Lowest level of a polyomino of 15 squares with repulsive and attractive walls

· · · A · ·
· B C D · ·
· E F G H I
· J K L M ·
N O · · · ·

In the union of these 15 unit squares, a particle has the energy ∫|∇ψ|² + ∮αψ², so that ∂ψ/∂n + αψ = 0 on the boundary. Here α = −1.5 along the top of N and the bottom of KLM; and α = 1 on every other wall. Bound the lowest eigenvalue λ, in the continuum, and decide its sign. Where is the coarse lower bound's slack?

Bounds are rounded outwards (lower ones down, upper ones up). Gaps come from the printed numbers.

A constant ψ gives λ ≤ (1×18 − 1.5×4)/15 = 4/5. Along a straight run of squares, the energy per unit probability is at least the lowest level of an interval with the same length and end coefficients.

direction | runs | length | α at the ends | level ≥
along x | A | 1 | 1, 1 | 1.707
along x | BCD | 3 | 1, 1 | 0.434
along x | EFGHI | 5 | 1, 1 | 0.208
along x | JKLM | 4 | 1, 1 | 0.289
along x | NO | 2 | 1, 1 | 0.740
along y | ADGL | 4 | −1.5, 1 | −2.251
along y | BEJO | 4 | 1, 1 | 0.289
along y | CFK | 3 | −1.5, 1 | −2.251
along y | HM | 2 | −1.5, 1 | −2.255
along y | I | 1 | 1, 1 | 1.707
along y | N | 1 | −1.5, 1 | −2.341

No square's two runs are cheaper than H's, so slicing gives λ ≥ −2.047.

From above, try a piecewise bilinear ψ with these corner values:

 ·  ·  ·  0  0  ·  ·
 ·  0  0  0  0  ·  ·
 ·  0  1  1  1  1  0
 ·  1  2  4  4  2  0
 1  1  3 17 20 12  ·
 0  1  0  ·  ·  ·  ·

Summed over A to O, ∫|∇ψ|² = (0 + 4 + 6 + 6 + 12 + 34 + 54 + 34 + 16 + 16 + 822 + 1284 + 1200 + 4 + 24)/6 = 586 and ∫ψ² = (0 + 4 + 12 + 12 + 42 + 160 + 252 + 160 + 28 + 118 + 1896 + 5196 + 3840 + 22 + 66)/36 = 328. The integral of ψ² is 2165/3 where α = −1.5 and 197/3 where α = 1. So λ ≤ −2585/1968 ≤ −1.313.

Hersch's method gives each shared edge its own number p, and adds p∫ψ² over that edge to the energy on one side and −p∫ψ² on the other, which changes nothing in total. Each square then separates into intervals with these Robin coefficients at their ends (α at walls), and λ is at least the lowest square's level. The table gives each interval's two coefficients and its ground state, with rounded constants and coordinates measured within the square, and adds up the exact levels, each rounded down.

square | x ends: ground state | y ends: ground state | level ≥
A | (1, 1): cos(1.31x − 0.65) | (−1.82, 1): cosh(1.85(1−y) + 0.61) | 1.707 − 3.412 = −1.705
B | (1, −0.53): sinh(0.228x + 0.23) | (−1.27, 1): cosh(1.29(1−y) + 1.0) | −0.052 − 1.677 = −1.729
C | (0.53, −0.17): cos(0.490x − 0.82) | (−1.37, 1): cosh(1.40(1−y) + 0.90) | 0.240 − 1.955 = −1.715
D | (0.17, 1): cos(0.972x − 0.17) | (−1.64, 1.82): sinh(1.63(1−y) + 1.5) | 0.945 − 2.668 = −1.723
E | (1, −0.62): sinh(0.462x + 0.50) | (−1.23, 1.27): sinh(1.23(1−y) + 2.0) | −0.214 − 1.504 = −1.718
F | (0.62, −0.36): sin(0.184x + 0.29) | (−1.33, 1.37): sinh(1.33(1−y) + 2.1) | 0.033 − 1.761 = −1.728
G | (0.36, 0.14): cos(0.685x − 0.48) | (−1.49, 1.64): sinh(1.48(1−y) + 1.5) | 0.469 − 2.198 = −1.729
H | (−0.14, 1.82): sin(0.945(1−x) + 0.48) | (−1.59, 1): cosh(1.62(1−y) + 0.72) | 0.892 − 2.624 = −1.732
I | (−1.82, 1): cosh(1.85(1−x) + 0.61) | (1, 1): cos(1.31y − 0.65) | −3.412 + 1.707 = −1.705
J | (1, −1.97): cosh(1.99x + 0.55) | (1.58, 1.23): cos(1.50y − 0.81) | −3.978 + 2.246 = −1.732
K | (1.97, −0.38): sin(0.737x + 0.36) | (−1.5, 1.33): cosh(1.51(1−y) + 1.4) | 0.542 − 2.278 = −1.736
L | (0.38, 0.17): cos(0.719x − 0.49) | (−1.5, 1.49): cosh(1.50(1−y) + 2.8) | 0.516 − 2.252 = −1.736
M | (−0.17, 1): cos(0.716x + 0.23) | (−1.5, 1.59): sinh(1.50(1−y) + 1.7) | 0.512 − 2.237 = −1.725
N | (1, −0.1): cos(0.781x − 0.91) | (1, −1.5): cosh(1.53y + 0.78) | 0.609 − 2.341 = −1.732
O | (0.1, 1): cos(0.929x − 0.11) | (1, −1.58): cosh(1.61y + 0.73) | 0.863 − 2.592 = −1.729

Hence λ ≥ −1.736, set by K and L. Subdividing tightens this. Each row below uses the optimal p on its grid for the lower bound, and Rayleigh–Ritz with piecewise biquadratic functions for the upper one. The best trial state's kinetic energy is 2.53. Graded parts grow as 1:3:5:… from both ends.

parts per side | numbers p | functions | lower | upper | gap/kinetic energy | time
1 | 19 | 83 | −1.731 | −1.669 | 2.5% | 7 ms
2 equal | 98 | 285 | −1.714 | −1.690 | 0.95% | 20 ms
4 graded | 436 | 1049 | −1.7018 | −1.6954 | 0.25% | 40 ms
8 graded | 1832 | 4017 | −1.6981 | −1.6964 | 0.067% | 0.2 s
16 graded | 7504 | 15713 | −1.69699 | −1.69655 | 0.017% | 0.7 s

The attraction pulls λ below zero, which the bilinear trial state is the first to prove.

With undivided squares, the best p makes all 15 levels equal, and their Lagrange multipliers act as probabilities. On the best trial state the 15 inequalities have a total slack of −1.69655 − (−1.731) ≈ 0.034. The shares, uncertified, are:

square | multiplier | trial probability | slack
L | 42.5% | 43.4% | 2.1%
M | 30.2% | 32.0% | 1.6%
K | 20.0% | 18.0% | 39.8%
G | 2.1% | 2.2% | 0.1%
H | 1.4% | 1.5% | 1.3%
F | 1.2% | 1.1% | 1.4%
J | 1.4% | 1.0% | 22.5%
O | 0.3% | 0.2% | 24.8%
E | 0.4% | 0.2% | 1.0%
I | 0.1% | 0.1% | 4.9%
the other five together | 0.4% | 0.3% | 0.5%